Dicke model of 50 qubits with a direct dipole coupling

N = 50 qubits with Pauli matrices X, Y, Z couple to an untruncated mode through q = a + a† and y = ΣXᵢ/√N. In units of a's quantum,
H = a†a + 0.5ΣZᵢ + 0.3qy − 0.1y².
Enclose the ground energy E over all spin sectors, and ⟨q²⟩.

Bounds and percentage ranges are rounded outwards (lower ends down, upper ends up), and product states' energies are rounded up. Gaps and percentage errors come from the printed numbers.

With |A|² = A†A, a†a = |a − a†|²/4 + q²/4 − 1/2, so the commuting coordinates x = (q, y) have the potential xᵀKx/4, with K = [1, 0.6; 0.6, −0.4]. The qubits' splitting is Δ = 1. If their total spin were an oscillator (Holstein–Primakoff), the squared frequencies would be the eigenvalues of diag(1, 1)(K + diag(0, 1)), so z² − 1.6z + 0.24 = 0 and z ≈ 0.168, 1.43. The unrounded roots estimate E as (Σ√z − 2)/2 − 25 ≈ −25.196913. A product state with ⟨X⟩ = 0, and each mode in its best Gaussian state, gives E ≤ −25.10000. Ritz's method on 3321 permutation-symmetric states about it gives E ≤ −25.19364, a gain of C ≈ 0.0936.

From below, subtract |A|²/4 for one operator A on each mode and each qubit, as if the ground state were a Gaussian in x.
For a: A = (a − a†) + 0.92q + 0.37y. Its commutator leaves (0.92 − 1)/2 = −0.04.
For a qubit: A = −icY + 1.01(X − y/√50) + (0.36q + 0.69y)/√50. Its own X has the weight 1.01 + (0.69 − 1.01)/50 = 1.0036, so c = 1/1.0036 ≈ 0.996413 makes the commutator supply 0.5Z. In the sum over the group, Σ(X − y/√N)² = N − y² and its cross terms cancel, so the group costs 50(c² + 1.01²)/4 ≤ 25.16174.
Let W's rows be the linear forms in x that end each A. What is left of K is
K + diag(0, 1.01²) − WᵀW = [0.024, 0.0112; 0.0112, 0.0071].
That is positive semidefinite, with the nonzero pivots 0.024, 0.0019, so E ≥ −0.04 − 25.16174 = −25.20174.

With more digits, and with parts of W left out:
restriction | lower bound | gap/C | time
no x in the mode's A (adiabatic) | −25.613 | 4.5 | 10 ms
W diagonal | −25.565 | 4.0 | 10 ms
no q in the qubits' A | −25.251 | 0.61 | 10 ms
no y in the mode's A | −25.290 | 1.0 | 10 ms
no restriction | −25.19429 | 0.0069 | 10 ms
The oscillator estimate is too low by 2.8% to 3.5% of C.

Re-optimized squares give H + 0.01q² ≥ −25.18092 and H − 0.01q² ≥ −25.20824. Subtracting E ≤ −25.19364 and dividing shows 1.272 ≤ ⟨q²⟩ ≤ 1.46 in the ground state, where a's vacuum has 1.

With one thing changed, and C taken afresh in each row:
change | product state's ⟨X⟩ | its energy | oscillator estimate | E | gap/C
mode–qubit couplings × 0.25 | 0 | −25.100000 | −25.116843 | [−25.116391, −25.116375] | 9.8e-4
× 0.5 | 0 | −25.100000 | −25.129901 | [−25.129263, −25.129221] | 0.0014
× 0.75 | 0 | −25.10000 | −25.15428 | [−25.15317, −25.15301] | 0.0030
× 1.5 | 0.555 | −25.524 | unstable | [−25.763, −25.641] | 1.0
× 2 | 0.838 | −29.823 | unstable | [−30.013, −29.868] | 3.2
each N × 4 | 0 | −100.10000 | −100.19691 | [−100.19624, −100.19603] | 0.0022
each N × 20 | 0 | −500.100000 | −500.196913 | [−500.196778, −500.196734] | 4.5e-4